Partition function of an Ising ferromagnet on a 2×2×3 cubic block

Spins σ = ±1 on sites a to l have H = −ΣJσσ′ over 20 bonds.
J = 1: ab, ac, ae, bd, bf, cd, cg, dh, ef, eg, ei, fh, fj, gh, gk, hl, ij, ik, jl, kl
Bound ln Z at kT = 2.

Bounds are rounded outwards (lower ones down, upper ones up), and the gaps between them come from the printed numbers.

As a trial state, keep only the tree ae, bf, cg, dh, eg, fh, gh, gk, ik, jl, kl. Correlations multiply along it, with t = tanh(1/2) = 0.4621, so the other bonds' J⟨σσ⟩ are: ab via eghf, t⁵; ac via eg, t³; bd via fh, t³; cd via gh, t³; ef via gh, t³; ei via gk, t³; fj via hgkl, t⁵; hl via gk, t³; ij via kl, t³. Gibbs–Bogoliubov adds (7t³ + 2t⁵)/T to 12 ln 2 + 11 ln cosh(1/2), so ln Z ≥ 10.005. Retuning the tree's correlations gives 11.094, with gh moving most, to 0.99.

If a random tree contains each bond with probability ρ, then H is the mean of tree models with couplings J/ρ, and convexity bounds ln Z from above. With the two trees
ab, ac, cg, dh, ef, eg, ei, fh, ij, ik, kl
ae, bd, bf, cd, eg, fj, gh, gk, hl, ij, jl
equally likely, ln Z ≤ 12 ln 2 + 9 ln cosh(1) + 2 ln cosh(1/2) ≤ 12.463. Over all 31,500 spanning trees, ρ is the effective resistance: 67/140 on ef, eg, fh, gh; 59/105 on ae, bf, cg, dh, ei, fj, gk, hl; 241/420 on ab, ac, bd, cd, ij, ik, jl, kl. That gives 12.358.

Any n sites can hold Σρ ≤ n − 1, and within that limit the best ρ evens out |J|/ρ. The densest part is the whole graph, with Σ|J| = 20 for eleven tree bonds. So ln Z ≤ 12 ln 2 + 11 ln cosh(10/11) ≤ 12.348, whatever the signs.

Splitting Z by the relative signs of some spins merges them into one, which feels the sum of their fields. Each line bounds one branch's ln Z with its own best ρ, after any constant ΣJσσ′/T among the merged spins.
e = h: field a + d + 2f + 2g + i + l; 11 ln 2 + 10 ln cosh(1) ≤ 11.9625
e = −h: field a − d + i − l; 11 ln 2 + 10 ln cosh(4/5) ≤ 10.5322
e = h = b: field 2a + 2d + 3f + 2g + i + l; 10 ln 2 + ln cosh(3/2) + 4 ln cosh(9/8) + 4 ln cosh(1) ≤ 11.6503
e = h = −b: field f + 2g + i + l; 10 ln 2 + ln cosh(1) + 5 ln cosh(9/10) + 3 ln cosh(1/2) ≤ 9.5248
e = −h = b: field 2a + f + i − l; 10 ln 2 + ln cosh(1) + 5 ln cosh(4/5) + 2 ln cosh(3/4) + ln cosh(1/2) ≤ 9.4557
e = −h = −b: field −2d − f + i − l; 10 ln 2 + ln cosh(1) + 5 ln cosh(4/5) + 2 ln cosh(3/4) + ln cosh(1/2) ≤ 9.4557
e = h = b = k: field 2a + 2d + 3f + 3g + 2i + 2l; 9 ln 2 + 2 ln cosh(3/2) + 6 ln cosh(7/6) ≤ 11.346
e = h = b = −k: field 2a + 2d + 3f + g; 9 ln 2 + ln cosh(3/2) + 4 ln cosh(1) + 3 ln cosh(1/2) ≤ 9.190
e = h = −b = k: field f + 3g + 2i + 2l; 9 ln 2 + ln cosh(3/2) + 4 ln cosh(1) + 3 ln cosh(1/2) ≤ 9.190
e = h = −b = −k: field f + g; 9 ln 2 + 8 ln cosh(1/2) ≤ 7.200
e = −h = b = k: field 2a + f + g + 2i; 9 ln 2 + 2 ln cosh(1) + 4 ln cosh(3/4) + 2 ln cosh(1/2) ≤ 8.380
e = −h = b = −k: field 2a + f − g − 2l; 9 ln 2 + 2 ln cosh(1) + 4 ln cosh(3/4) + 2 ln cosh(1/2) ≤ 8.380
e = −h = −b = k: field −2d − f + g + 2i; 9 ln 2 + 2 ln cosh(1) + 4 ln cosh(3/4) + 2 ln cosh(1/2) ≤ 8.380
e = −h = −b = −k: field −2d − f − g − 2l; 9 ln 2 + 2 ln cosh(1) + 4 ln cosh(3/4) + 2 ln cosh(1/2) ≤ 8.380
The table sums Z over these branches and those of further splits, giving each its own retuned tree for the lower bound. The spins are picked greedily for the upper bound, in an untimed search. Gaps are relative to ln Z − 12 ln 2, which by enumeration is 3.170.
spins merged | ln Z ≥ | ln Z ≤ | gap | time
eh | 11.272 | 12.177 | 29% | 0.09 s
ehb | 11.343 | 11.945 | 19% | 0.2 s
ehbk | 11.412 | 11.720 | 9.7% | 0.2 s
ehbkc | 11.451 | 11.604 | 4.8% | 0.3 s
ehbkcj | 11.487 | 11.488 | 0.032% | 0.08 s

Of eleven rings of 4 bonds, none is frustrated. Enumeration gives the levels −20 (×2), −14 (×16), −12 (×28), −10 (×32), … and ln Z = 11.488. Bethe's choice ρ = 1 gives 10.720, which the bounds already show to be too low. At other temperatures, without branching, ln Z is bounded as follows.
T | tree ≥ | exact | reweighted ≤
8 | 8.40 | 8.48 | 8.60
4 | 8.69 | 8.98 | 9.42
1 | 20.71 | 20.72 | 20.98
1/2 | 40.69 | 40.69 | 40.71